Ising model on the bcc lattice, with J₁, J₂, J₃, J₄ and J₇

The infinite bcc lattice consists of the integer points (x, y, z) with all three coordinates even or all odd, with metric R² = x² + y² + z². Each site has a spin σ = ±1, and H = Σ J σᵢσⱼ, counting each pair once, with couplings labelled by symmetry class.

class | R² | example | pairs per site
1 | 3 | (0,0,0) to (1,1,1) | 4
2 | 4 | (0,0,0) to (2,0,0) | 3
3 | 8 | (0,0,0) to (2,2,0) | 6
4 | 11 | (0,0,0) to (3,1,1) | 12
7 | 19 | (0,0,0) to (3,3,1) | 12

Bound the ground-state energy per site, E₀, for (J₁, J₂, J₃, J₄, J₇) = (−4, 3, −2, 1, 1), (20, 14, 11, 3, 1), (−4, −3, 1, 1, 1), (5, 2, 1, −1, −1), (3, −3, 1, −1, −1), (−10, 2, 3, 3, 2) and (−3, −1, −1, 1, 1).

With spatial averages C = ⟨σᵢσⱼ⟩, the energy per site is E = 4J₁C₁ + 3J₂C₂ + 6J₃C₃ + 12J₄C₄ + 12J₇C₇. An inequality that holds in every state of a small cluster can be averaged over all the cluster's symmetry images. That makes it a linear constraint on these moments in any configuration, periodic or not. Below, a, b, c, … are the values on a cluster's sites, in order, and brackets give the classes of their pairs. Each step adds a constraint that the last optimum violates, and minimizes E again. The steps were picked from a wider search, with the final certificate known.

For (−4, 3, −2, 1, 1), E = −16C₁ + 9C₂ − 12C₃ + 12C₄ + 12C₇. Term by term, E ≥ −61 at the moments (C₁, C₂, C₃, C₄, C₇) = (1, −1, 1, −1, −1).
On the triangle a (0,0,0), b (1,1,1), c (3,3,1) [ab in class 1; bc in 3; ac in 7], ⟨(a−b+c)²⟩ = 3 − 2C₁ − 2C₃ + 2C₇ ≥ 1, as the sum is odd, so L₁ = 1 − C₁ − C₃ + C₇ ≥ 0. It was −2 at the last optimum; now linear programming gives E ≥ −37 at (1, −1, 1, −1, 1).
On the triangle a (0,0,0), b (0,2,0), c (3,1,1) [ab in 2; ac, bc in 4], (a+b+c)² ≥ 1 gives L₂ = 1 + C₂ + 2C₄ ≥ 0. It was −2; now E ≥ −25 at (1, −1, 1, 0, 1).
On (0,0,0), (2,0,0), (1,1,1) [ac, bc in 1; ab in 2], (a+b−c)² ≥ 1 gives L₃ = 1 − 2C₁ + C₂ ≥ 0. It was −2; now E ≥ −21 at (0, −1, 1, 0, 0).
The certificate is E + 21 = 12L₁ + 6L₂ + 2L₃ + (1 + C₂), in which no term is negative. From above, a search of periodic cells suggests σ = −1 only where x + y + z ≡ 0, 1 mod 4 (4-site cell, B32 order). Per cell 8 of 16, 12 of 12, 0 of 24, 24 of 48 and 24 of 48 pairs are antiparallel, which matches the optimum, so E₀ = −21.
Relative to the ordering energy (a uniformly random configuration’s energy minus this one’s), 21, the gap went 190%, 76%, 19%, 0, and dropping one constraint reopens it to 105% (L₁), 57% (L₂) or 19% (L₃). For general couplings the multipliers are 12J₇ on L₁, 6J₄ on L₂, −2J₁ − 6J₇ on L₃, 2J₁ + 3J₂ − 6J₄ + 6J₇ on (1 + C₂) and −6J₃ − 12J₇ on (1 − C₃). Varying J₇ alone, the proof holds for 5/6 ≤ J₇ ≤ 1.

For (20, 14, 11, 3, 1), E = 80C₁ + 42C₂ + 66C₃ + 36C₄ + 12C₇. With L₁ to L₃, E ≥ −200 at (−1, −1, −1, 0, −1).
On a (−1,−1,−1), b (0,0,0), c (2,2,0), d (2,0,2), e (0,2,2) [ab in 1; bc, bd, be, cd, ce, de in 3; ac, ad, ae in 7], ⟨(a+b+c+d+e)²⟩ = 5 + 2C₁ + 12C₃ + 6C₇ ≥ 1, so L₄ = 2 + C₁ + 6C₃ + 3C₇ ≥ 0. It was −8; now E ≥ −154 at (−1, −1, −2/3, 0, 1).
On a (1,1,−1), b (0,0,0), c (2,0,0), d (0,2,0), e (1,−1,1), f (−1,1,1), g (0,0,2) [ab, ac, ad, be, bf, ce, df, eg, fg in 1; bc, bd, bg in 2; ae, af, cd, cg, dg, ef in 3; ag, cf, de in 4], ⟨(a+b+c+d+e+f+g)²⟩ = 7 + 18C₁ + 6C₂ + 12C₃ + 6C₄ ≥ 1, so L₅ = 1 + 3C₁ + C₂ + 2C₃ + C₄ ≥ 0. It was −13/3; now E ≥ −976/19 at (−2/19, −1, 3/19, 0, −18/19).
On a (0,0,0), b (2,0,0), c (0,2,0), d (2,2,0), e (−1,1,1), f (1,1,1), g (1,1,3) [ae, af, bf, ce, cf, df in 1; ab, ac, bd, cd, ef, fg in 2; ad, bc, eg in 3; ag, be, bg, cg, de, dg in 4], ⟨(a+b+c+d+e+f+g)²⟩ = 7 + 12C₁ + 12C₂ + 6C₃ + 12C₄ ≥ 1, so L₆ = 1 + 2C₁ + 2C₂ + C₃ + 2C₄ ≥ 0. It was −20/19; now E ≥ −304/7 at (−3/7, −1, 5/21, 17/21, −1).
On a (0,0,0), b (2,0,0), c (0,2,0), d (1,−1,1), e (−1,1,1), f (1,1,1), g (0,0,2) [ad, ae, af, bd, bf, ce, cf, dg, eg, fg in 1; ab, ac, ag, df, ef in 2; bc, bg, cg, de in 3; be, cd in 4], ⟨(a+b+c+d+e+f+g)²⟩ = 7 + 20C₁ + 10C₂ + 8C₃ + 4C₄ ≥ 1, so L₇ = 3 + 10C₁ + 5C₂ + 4C₃ + 2C₄ ≥ 0. It was −26/7; now E ≥ −36 at (−3/7, 5/21, 5/21, −3/7, −1).
The certificate is E + 36 = 4L₄ + 12L₅ + 10L₆ + 2L₇. Take σ = −1 only where x − z ≡ 0 mod 4 (2-site cell). Per cell 4 of 8, 4 of 6, 8 of 12, 12 of 24 and 12 of 24 pairs are antiparallel, and the moments are (0, −1/3, −1/3, 0, 0), so E₀ = −36.
Relative to the ordering energy, 36, the gap went 456%, 328%, 43%, 21%, 0, and dropping one constraint reopens it to 56% (L₄), 44% (L₅), 17% (L₆) or 21% (L₇). The simpler choice of σ = +1 everywhere has moments (1, 1, 1, 1, 1), so the certificate's nonzero terms are L₄ = 12, L₅ = 8, L₆ = 8 and L₇ = 24, and it lies 4·12 + 12·8 + 10·8 + 2·24 = 272 above the lower bound.

For (−4, −3, 1, 1, 1), E = −16C₁ − 9C₂ + 6C₃ + 12C₄ + 12C₇. With L₁ to L₇, E ≥ −43 at (1, 1, −1/3, −1, −1/3).
On (−2,0,0), (0,0,0), (1,1,1) [bc in 1; ab in 2; ac in 4], (a−b+c)² ≥ 1 gives L₈ = 1 − C₁ − C₂ + C₄ ≥ 0. It was −2; now E ≥ −22 at (1/2, 0, −1/9, −1/2, −11/18).
On (0,−2,0), (−2,0,0), (1,1,3) [ab in 3; ac, bc in 7], (a+b+c)² ≥ 1 gives L₉ = 1 + C₃ + 2C₇ ≥ 0. It was −1/3; now E ≥ −20 at (1/2, 0, −2/9, −1/2, −7/18).
On (0,0,0), (2,2,0), (1,1,1) [ac, bc in 1; ab in 3], (a+b−c)² ≥ 1 gives L₁₀ = 1 − 2C₁ + C₃ ≥ 0. It was −2/9, but (1/2, 0, 0, −1/2, −1/2) still reaches −20.
On a (2,0,0), b (0,2,0), c (1,1,1), d (3,3,1), e (0,0,2) [ac, bc, ce in 1; ab, ae, be, cd in 3; ad, bd in 4; de in 7], ⟨(a+b−c+d+e)²⟩ = 5 − 6C₁ + 4C₃ + 4C₄ + 2C₇ ≥ 1, so L₁₁ = 2 − 3C₁ + 2C₃ + 2C₄ + C₇ ≥ 0. It was −1; now E ≥ −37/2 at (1/2, 1/2, 0, 0, −1/2).
On a (0,0,0), b (2,0,0), c (0,2,0), d (1,1,1), e (0,0,2) [ad, bd, cd, de in 1; ab, ac, ae in 2; bc, be, ce in 3], ⟨(b+c+e−a−d)²⟩ = 5 − 4C₁ − 6C₂ + 6C₃ ≥ 1, so L₁₂ = 2 − 2C₁ − 3C₂ + 3C₃ ≥ 0. It was −1/2; now E ≥ −129/7 at (3/7, 3/7, 1/21, −1/7, −11/21).
On a (0,0,0), b (2,0,0), c (0,2,0), d (1,1,1), e (3,3,1), f (0,0,2), g (3,1,3), k (1,3,3) [ad, bd, cd, df in 1; ab, ac, af in 2; bc, bf, cf, de, dg, dk, eg, ek, gk in 3; be, bg, ce, ck, fg, fk in 4; ae, ag, ak, bk, cg, ef in 7], ⟨(a+b+c−2d+e+f+g+k)²⟩ = 11 − 16C₁ + 6C₂ + 12C₄ + 12C₇ ≥ 1, so L₁₃ = 5 − 8C₁ + 3C₂ + 6C₄ + 6C₇ ≥ 0. It was −8/7; now E ≥ −53/3 at (1/3, 5/9, 1/9, −1/9, −5/9).
The certificate is E + 53/3 = (2/3)L₁ + 8L₈ + (11/3)L₉ + L₁₂ + (2/3)L₁₃. Take σ = −1 only where z ≡ 0, 1, 2 mod 6 (6-site cell). Per cell 8 of 24, 4 of 18, 16 of 36, 40 of 72 and 56 of 72 pairs are antiparallel, which matches the optimum, so E₀ = −53/3.
Relative to the ordering energy, 53/3, the gap went 143%, 25%, 13%, 13%, 4.7%, 4.3%, 0, and dropping one constraint reopens it to 7.5% (L₁), 35% (L₈), 13% (L₉), 3.8% (L₁₂) or 4.3% (L₁₃). As C₄ = −1/9 − (5/9)L₁ + (5/6)L₈ + (7/36)L₉ − (1/4)L₁₂ + (1/36)L₁₃, any configuration within ε of E₀ has −1/9 − (5/6)ε ≤ C₄ ≤ −1/9 + (5/48)ε.

For (5, 2, 1, −1, −1), E = 20C₁ + 6C₂ + 6C₃ − 12C₄ − 12C₇. With L₁ to L₁₃, E ≥ −38 at (−1, 1, 0, 1, 1).
On the sites of L₉, (a+b−c)² ≥ 1 gives L₁₄ = 1 + C₃ − 2C₇ ≥ 0. It was −1; now E ≥ −184/5 at (−1, 1/5, 1, 1, 1).
On the sites of L₂, (a+b−c)² ≥ 1 gives L₁₅ = 1 + C₂ − 2C₄ ≥ 0. It was −4/5; now E ≥ −32 at (−1, 1/3, 1, 2/3, 1).
On the sites of L₃, (a+b+c)² ≥ 1 gives L₁₆ = 1 + 2C₁ + C₂ ≥ 0. It was −2/3, but (−1, 1, 0, 1, 1/2) still reaches −32.
On the sites of L₈, (b+c−a)² ≥ 1 gives L₁₇ = 1 + C₁ − C₂ − C₄ ≥ 0. It was −2; now E ≥ −22 at (−1/2, 0, 1/4, 1/2, 5/8).
On the sites of L₁₃, ⟨(a+b+c+2d−e+f−g−k)²⟩ = 11 + 16C₁ + 6C₂ − 12C₄ − 12C₇ ≥ 1, so L₁₈ = 5 + 8C₁ + 3C₂ − 6C₄ − 6C₇ ≥ 0. It was −23/4; now E ≥ −96/7 at (−2/7, 23/63, −3/7, 22/63, 2/7).
On the centred tetrahedron a (0,0,0), b (2,2,0), c (1,1,1), d (2,0,2), e (0,2,2) [ac, bc, cd, ce in 1; ab, ad, ae, bd, be, de in 3], ⟨(a+b+c+d+e)²⟩ = 5 + 8C₁ + 12C₃ ≥ 1, so L₁₉ = 1 + 2C₁ + 3C₃ ≥ 0. It was −6/7; now E ≥ −12 at (−1/2, 1/3, 0, 1/6, 1/6).
The certificate is E + 12 = 2L₁₈ + 2L₁₉. Take σ = −1 only where 3x − z ≡ 0, 2 mod 8 (4-site cell). Per cell 12 of 16, 4 of 12, 12 of 24, 20 of 48 and 20 of 48 pairs are antiparallel, which matches the optimum, so E₀ = −12.
Relative to the ordering energy, 12, the gap went 217%, 207%, 167%, 167%, 83%, 14%, 0, and dropping one constraint reopens it to 83% (L₁₈) or 14% (L₁₉). For general couplings the multipliers are (3J₁ − 7J₂ − 3J₃ + 37J₄ − 39J₇)/2 on L₅, J₂ − 4J₄ + 6J₇ on L₇, (3J₁ − 3J₂ − 3J₃ − 3J₄ + 9J₇)/2 on L₁₇, −2J₇ on L₁₈ and J₂ + 3J₃ + 5J₇ − J₁ − 7J₄ on L₁₉. Varying J₃ alone, the proof holds for 1/3 ≤ J₃ ≤ 1.

For (3, −3, 1, −1, −1), E = 12C₁ − 9C₂ + 6C₃ − 12C₄ − 12C₇. With L₁ to L₁₉, E ≥ −17 at (0, 1/3, −1/3, 2/3, 1/3).
On a (1,−1,−1), b (−1,1,−1), c (0,0,0), d (2,2,0), e (−1,−1,1), f (1,1,1), g (2,0,2), k (0,2,2) [ac, bc, ce, cf, df, fg, fk in 1; ab, ae, af, be, bf, cd, cg, ck, dg, dk, ef, gk in 3; ad, ag, bd, bk, eg, ek in 4; ak, bg, de in 7], ⟨(a+2b+c−d+e−f−g−k)²⟩ = 11 + 12C₁ + 2C₃ − 16C₄ − 8C₇ ≥ 1, so L₂₀ = 5 + 6C₁ + C₃ − 8C₄ − 4C₇ ≥ 0. It was −2; now E ≥ −181/11 at (−9/22, 17/33, −2/33, 5/66, 31/66).
On the sites of L₁₂, ⟨(b+c+d+e−a)²⟩ = 5 + 4C₁ − 6C₂ + 6C₃ ≥ 1, so L₂₁ = 2 + 2C₁ − 3C₂ + 3C₃ ≥ 0. It was −6/11; now E ≥ −49/3 at (−1/3, 5/9, 1/9, 1/9, 5/9).
The certificate is E + 49/3 = 5L₁₄ + (26/3)L₁₇ + (1/9)L₁₈ + (1/3)L₂₀ + (2/9)L₂₁. Take σ = −1 only where z ≡ 0 mod 3 (3-site cell, C11b order). Per cell 8 of 12, 2 of 9, 8 of 18, 16 of 36 and 8 of 36 pairs are antiparallel, which matches the optimum, so E₀ = −49/3.
Relative to the ordering energy, 49/3, the gap went 4.1%, 0.74%, 0, and dropping one constraint reopens it to 24% (L₁₄), 21% (L₁₇), 1.0% (L₁₈), 4.1% (L₂₀) or 0.74% (L₂₁). As C₃ = 1/9 − (1/6)L₁₄ − (11/9)L₁₇ − (5/54)L₁₈ + (2/9)L₂₀ + (17/54)L₂₁, any configuration within ε of E₀ has 1/9 − (5/6)ε ≤ C₃ ≤ 1/9 + (17/12)ε.

For (−10, 2, 3, 3, 2), E = −40C₁ + 6C₂ + 18C₃ + 36C₄ + 24C₇. With L₁ to L₂₁, E ≥ −33 at (0, 1/3, −1/6, −2/3, −1/3).
On (0,0,0), (3,1,1), (1,3,1) [bc in 3; ab, ac in 4], (a+b+c)² ≥ 1 gives L₂₂ = 1 + C₃ + 2C₄ ≥ 0. It was −1/2; now E ≥ −220/7 at (1/7, 3/7, −1/7, −3/7, −3/7).
On a (1,−1,−1), b (−1,1,−1), c (0,0,0), d (2,2,0), e (−1,−1,1), f (1,1,1), g (2,0,2), k (0,2,2), add these lines, whose means follow the arrows:
  −(ac + bc + ce + df + fg + fk) → −6C₁
  2(ab + ae + be + dg + dk + gk) − (af + bf + cd + cg + ck + ef) → 6C₃
  2(ad + ag + bd + bk + eg + ek) → 12C₄
  2(ak + bg + de) → 6C₇
Over 2⁸ states the least sum is −6, so L₂₃ = 1 − C₁ + C₃ + 2C₄ + C₇ ≥ 0. It was −4/7; now E ≥ −28 at (7/13, 1/13, 1/13, −5/13, 3/13).
The certificate is E + 28 = 6L₁₀ + 2L₁₃ + 12L₂₃. Take σ = −1 only where x − z ≡ 0, 2 mod 8 (4-site cell). Per cell 4 of 16, 4 of 12, 12 of 24, 28 of 48 and 28 of 48 pairs are antiparallel, and the moments are (1/2, 1/3, 0, −1/6, −1/6), so E₀ = −28.
Relative to the ordering energy, 28, the gap went 18%, 12%, 0, and dropping one constraint reopens it to 14% (L₁₃) or 12% (L₂₃). Dropping just L₁₀ costs nothing. The simpler choice of σ = −1 only where x − z ≡ 0 mod 4 (2-site cell) has moments (0, −1/3, −1/3, 0, 0), so the certificate's nonzero terms are L₁₀ = 2/3, L₁₃ = 4 and L₂₃ = 2/3, and it lies 6·(2/3) + 2·4 + 12·(2/3) = 20 above the lower bound.

For (−3, −1, −1, 1, 1), E = −12C₁ − 3C₂ − 6C₃ + 12C₄ + 12C₇. With L₁ to L₂₃, E ≥ −21 at (−1, 1, 1, −1, −1).
The certificate is E + 21 = 9L₁ + 3L₂₃ + 3(1 − C₂) + 6(1 + C₄). Take σ = −1 only where x ≡ 0 mod 2 (2-site cell, B2 order). Per cell 8 of 8, 0 of 6, 0 of 12, 24 of 24 and 24 of 24 pairs are antiparallel, which matches the optimum, so E₀ = −21.
Relative to the ordering energy, 21, dropping one constraint reopens the gap to 13% (L₁). Dropping just L₂₃ costs nothing. For general couplings the multipliers are 6J₇ − 3J₃ on L₁, −4J₁ − 12J₇ on L₈, 3J₃ + 6J₇ on L₂₃, 4J₁ − 3J₂ + 12J₇ on (1 − C₂) and 4J₁ − 6J₃ + 12J₄ on (1 + C₄). Varying J₄ alone, the proof holds for J₄ ≥ 1/2.

The searches whose results were kept took 0.3 s, with candidate clusters and inequalities already listed.